Be³⁺ in a spherical cavity with a screening cloud and a Robin wall: local-energy bounds

In atomic units, H = −½∇² − 4/r + 12 − 16r² acts in the 3D continuum region r < 0.5, with ∂ψ/∂r = −½ψ at r = 0.5. The terms after the first two are the potential of a uniform cloud of charge −4 that fills the ball. Bound E, the lowest level with ℓ = 2, from both sides. Levels are counted within that sector.

Bounds are rounded outwards (lower ones down, upper ones up). Gaps come from the printed numbers.

Put r = ½x and write the radial function as r² f(x). On 0 < x < 1,
  Hf = [−2x f″ − 12f′ − (8 − 12x + 4x³)f]/x.
The boundary condition is f′(1) = −(9/4)f(1). If f > 0 inside, E lies between the extremes of the local energy e = Hf/f (Barta). For e to stay finite, f needs f′(0) = −(2/3)f(0) (the cusp).

For f = a₀ + a₁x + a₂x² that means 2a₀ + 3a₁ = 0 and 9a₀ + 13a₁ + 17a₂ = 0, so f = 51 − 34x − x². Then e = (912 − 400x − 216x² + 136x³ + 4x⁴)/(51 − 34x − x²), which is least at x = 0 and greatest at x = 1, so 304/17 ≤ E ≤ 27.25.

Degree 3 allows:
  f = 72 − 48x − 15x² + 11x³,
  f′ = −48 − 30x + 33x²,
  f″ = −30 + 66x,
  x·Hf = 1668x − 984x² − 556x³ + 324x⁴ + 60x⁵ − 44x⁶,
  e = (1668 − 984x − 556x² + 324x³ + 60x⁴ − 44x⁵)/(72 − 48x − 15x² + 11x³).
Expand both polynomials in x^j(1 − x)^(5 − j):
j | numerator | denominator | ratio
0 | 1668 | 72 | 23.167
1 | 7356 | 312 | 23.577
2 | 12188 | 513 | 23.758
3 | 9432 | 398 | 23.698
4 | 3444 | 145 | 23.752
5 | 468 | 20 | 23.400
The denominators are positive, so f has no other zero and e is a weighted mean of the ratios. Rows 0 and 2, rounded outwards, prove 23.166 ≤ E ≤ 23.759.

Degree 4 does better:
  f = 72 − 48x − 16x² + 13x³ − x⁴,
  f′ = −48 − 32x + 39x² − 4x³,
  f″ = −32 + 78x − 12x²,
  x·Hf = 1696x − 1072x² − 512x³ + 356x⁴ + 52x⁵ − 52x⁶ + 4x⁷,
  e = (1696 − 1072x − 512x² + 356x³ + 52x⁴ − 52x⁵ + 4x⁶)/(72 − 48x − 16x² + 13x³ − x⁴).
Expand both polynomials in x^j(1 − x)^(6 − j):
j | numerator | denominator | ratio
0 | 1696 | 72 | 23.556
1 | 9104 | 384 | 23.708
2 | 19568 | 824 | 23.748
3 | 21508 | 909 | 23.661
4 | 12768 | 542 | 23.557
5 | 3888 | 165 | 23.564
6 | 472 | 20 | 23.600
Rows 0 and 2, rounded outwards, prove 23.555 ≤ E ≤ 23.748. Subdivision sharpens that to 23.555 ≤ E ≤ 23.686, with e least at x = 0.

The next level in the sector is Δ ≈ 79.3 higher. Polynomials fitted to flatten e about a numerical solution's energy, checked exactly, give:
degree | lower | upper | gap/Δ | seconds
4 | 23.53 | 23.66 | 0.0016 | 0.008
6 | 23.5947 | 23.5990 | 5.4e-5 | 0.01
8 | 23.596826 | 23.596845 | 2.4e-7 | 0.01

At E ≈ 23.597 the eigenfunction's series begins 1 − 0.667x − 0.224x² + 0.198x³ − 0.0416x⁴, and f/72 begins 1 − 0.667x − 0.222x² + 0.181x³ − 0.0139x⁴. The printed f of degree 4 has ⟨r⟩ ≈ 0.4116, against 0.4116 for the eigenfunction (both uncertified). Its bounds are 0.0017 Δ apart, while its mean energy is only 6.8e-8 Δ above E (from unrounded values).

The sector's lowest level of H + g/r is concave in g, with slope ⟨1/r⟩. Local-energy bounds put it above 26.1121 at g = 1, above 21.0734 at g = −1 and below 23.5969 at g = 0. The two chords give 2.5152 ≤ ⟨1/r⟩ ≤ 2.5235.